Counting the bound states of the well e^(−r) − e^(−3r)

In the continuum in three dimensions, H = −∇² + V(r) (ħ = 1, mass ½), with V(r) = −150(e^(−r) − e^(−3r)). For E = 0, −10 and −30, limit the number N(ℓ) of levels below E with angular momentum ℓ, and the total Σ(2ℓ + 1)N(ℓ).

Limits and their constants are rounded outwards to the digits shown (lower ones down, upper ones up), before being turned into whole counts. The tables' limits and the percentages come from the printed numbers.

In t = ln r, N(ℓ) counts the levels of −d²/dt² − q below −λ², where λ = ℓ + ½ and q = r²(E − V). At E = 0, q = 150r²(1 − e^(−2r))e^(−r), which peaks at r ≈ 2.1. As q ≤ 79.82 ≤ 9.5², only ℓ ≤ 8 can count (Hardy). Each nodal interval needs its own share of ∫q₊^p dt, where q₊ = max(q, 0) (Bargmann for p = 1, otherwise Glaser–Martin–Grosse–Thirring):
∫q₊ dt = 400/3 ≈ 133.33, times 1/2, gives N ≤ 66.67/λ
∫q₊² dt = 359375/48 ≈ 7487.0, times 3/16, gives N ≤ 1404/λ³
∫q₊⁴ dt ≈ 3.3673×10⁷, times 945/8192, gives N ≤ 3885000/λ⁷
Solvable wells in t, with y ∝ r^b, give both limits. Pöschl and Teller's c + Ay/(1 + y)² has ⌈(√(A + b²/4) − 2√(λ² − c))/b − ½⌉ levels. A negative count means none. Interval arithmetic proves:
(a) Aimed at ℓ = 6, y = (r/2)^(3/2) allows q ≥ −72.09 + 600y/(1 + y)², so N ≥ ⌈15.837 − 4√(λ² + 72.09)/3⌉.
(b) Aimed at ℓ = 0, y = (r/1.8)² allows q ≥ −12.62 + 332y/(1 + y)², so N ≥ ⌈8.624 − √(λ² + 12.62)⌉.
(c) Aimed at ℓ = 6, y = (r/2)^(5/2) allows q ≤ 10.99 + 288y/(1 + y)², so N ≤ ⌈6.307 − 4√(λ² − 10.99)/5⌉ for λ² > 10.99.
(d) Aimed at ℓ = 0, y = (r/1.8)^(5/2) allows q ≤ 440y/(1 + y)², so N ≤ ⌈7.906 − 4λ/5⌉.
The table has the three integral limits that depend on λ, which are to be rounded down, and the lettered ones, which are to be rounded up. Then come the range that all the limits prove, and the true N from a validated node count.
ℓ | p=1 | p=2 | p=4 | (a) | (b) | (c) | (d) | proved | N
0 | 133.4 | 11300 | 498000000 | 4.49 | 5.03 | none | 7.51 | 6–8 | 7
1 | 44.5 | 416 | 228000 | 4.34 | 4.76 | none | 6.71 | 5–7 | 6
2 | 26.7 | 89.9 | 6370 | 4.03 | 4.28 | none | 5.91 | 5–6 | 5
3 | 19.1 | 32.8 | 604 | 3.59 | 3.63 | 5.41 | 5.11 | 4–6 | 5
4 | 14.9 | 15.5 | 104 | 3.02 | 2.89 | 3.88 | 4.31 | 4 | 4
5 | 12.2 | 8.44 | 25.6 | 2.34 | 2.07 | 2.80 | 3.51 | 3 | 3
6 | 10.3 | 5.12 | 7.93 | 1.57 | 1.21 | 1.84 | 2.71 | 2 | 2
7 | 8.89 | 3.33 | 2.92 | 0.73 | 0.32 | 0.93 | 1.91 | 1 | 1
8 | 7.85 | 2.29 | 1.22 | −0.19 | −0.59 | 0.05 | 1.11 | 0–1 | 0
The total, 195, is bracketed by 6 + 15 + 25 + 28 + 36 + 33 + 26 + 15 = 184 and 8 + 21 + 30 + 42 + 36 + 33 + 26 + 15 + 17 = 228. For ℓ ≤ 8, Bargmann alone allows 1155, and all the integrals 854. Numerically, as λ rises from ½, N drops at λ ≈ 0.7548, 2.3175, 3.6934, 4.9633, 6.1613, 7.3056 and 8.4075. These have Σλ ≈ 33.6034 and Σλ³ ≈ 1403.63, which are 50% and 99.97% of their Lieb–Thirring limits, 66.67 and 1404.

At E = −10, q = 10r²(−1 + 15e^(−r) − 15e^(−3r)), which peaks at r ≈ 1.5 and vanishes at 0.0358 and 2.70. As q ≤ 49.07 ≤ 7.5², only ℓ ≤ 6 can count. The integrals are about 59.633, 2089.0 and 3588030, so N ≤ 29.82/λ, 391.7/λ³ and 414000/λ⁷.
Morse's c + A(2y − y²) has ⌈(√A − √(λ² − c))/|b| − ½⌉ levels.
(a) Aimed at ℓ = 4, y = r/1.5 allows q ≥ −42.48 + 90(2y − y²), so N ≥ ⌈8.986 − √(λ² + 42.48)⌉.
(b) Aimed at ℓ = 0, y = (r/1.6)^(3/2) allows q ≥ −4.94 + 52(2y − y²), so N ≥ ⌈4.307 − 2√(λ² + 4.94)/3⌉.
(c) Aimed at ℓ = 4, y = (r/1.4)³ allows q ≤ 4.14 + 192y/(1 + y)², so N ≤ ⌈4.146 − 2√(λ² − 4.14)/3⌉ for λ² > 4.14.
(d) Aimed at ℓ = 0, y = (r/1.2)³ allows q ≤ 276y/(1 + y)², so N ≤ ⌈5.061 − 2λ/3⌉.
ℓ | p=1 | p=2 | p=4 | (a) | (b) | (c) | (d) | proved | N
0 | 59.7 | 3140 | 53000000 | 2.44 | 2.78 | none | 4.73 | 3–5 | 4
1 | 19.9 | 117 | 24300 | 2.29 | 2.51 | none | 4.07 | 3–5 | 3
2 | 11.93 | 25.1 | 679 | 2.005 | 2.07 | 3.18 | 3.40 | 3–4 | 3
3 | 8.52 | 9.14 | 64.4 | 1.58 | 1.54 | 2.25 | 2.73 | 2–3 | 2
4 | 6.63 | 4.30 | 11.1 | 1.06 | 0.96 | 1.48 | 2.07 | 2 | 2
5 | 5.43 | 2.36 | 2.72 | 0.45 | 0.35 | 0.74 | 1.40 | 1 | 1
6 | 4.59 | 1.43 | 0.85 | −0.22 | −0.28 | 0.04 | 0.73 | 0 | 0
The total, 71, is bracketed by 3 + 9 + 15 + 14 + 18 + 11 = 70 and 5 + 15 + 20 + 21 + 18 + 11 = 90.

At E = −30, q = 30r²(−1 + 5e^(−r) − 5e^(−3r)), which peaks at r ≈ 1.0 and vanishes at 0.129 and 1.56. As q ≤ 17.75 ≤ 4.5², only ℓ ≤ 3 can count. The integrals are about 17.0882, 216.30 and 48361, so N ≤ 8.545/λ, 40.56/λ³ and 5579/λ⁷.
(a) Aimed at ℓ = 2, y = r^(5/4) allows q ≥ −14.24 + 31(2y − y²), so N ≥ ⌈3.954 − 4√(λ² + 14.24)/5⌉.
(b) Aimed at ℓ = 0, y = (r/1.1)² allows q ≥ −0.64 + 16(2y − y²), so N ≥ ⌈1.500 − √(λ² + 0.64)/2⌉.
(c) Aimed at ℓ = 2, y = (r/0.96)⁴ allows q ≤ 2.81 + 64y/(1 + y)², so N ≤ ⌈1.562 − √(λ² − 2.81)/2⌉ for λ² > 2.81.
(d) Aimed at ℓ = 0, y = (r/0.84)⁴ allows q ≤ 0.21 + 104y/(1 + y)², so N ≤ ⌈2.099 − √(λ² − 0.21)/2⌉.
ℓ | p=1 | p=2 | p=4 | (a) | (b) | (c) | (d) | proved | N
0 | 17.1 | 325 | 715000 | 0.90 | 1.02 | none | 1.999 | 2 | 2
1 | 5.70 | 12.1 | 327 | 0.70 | 0.65 | none | 1.39 | 1–2 | 1
2 | 3.42 | 2.60 | 9.15 | 0.33 | 0.18 | 0.64 | 0.88 | 1 | 1
3 | 2.45 | 0.95 | 0.87 | −0.17 | −0.30 | 0.03 | 0.37 | 0 | 0
The total, 10, is bracketed by 2 + 3 + 5 = 10 and 2 + 6 + 5 = 13.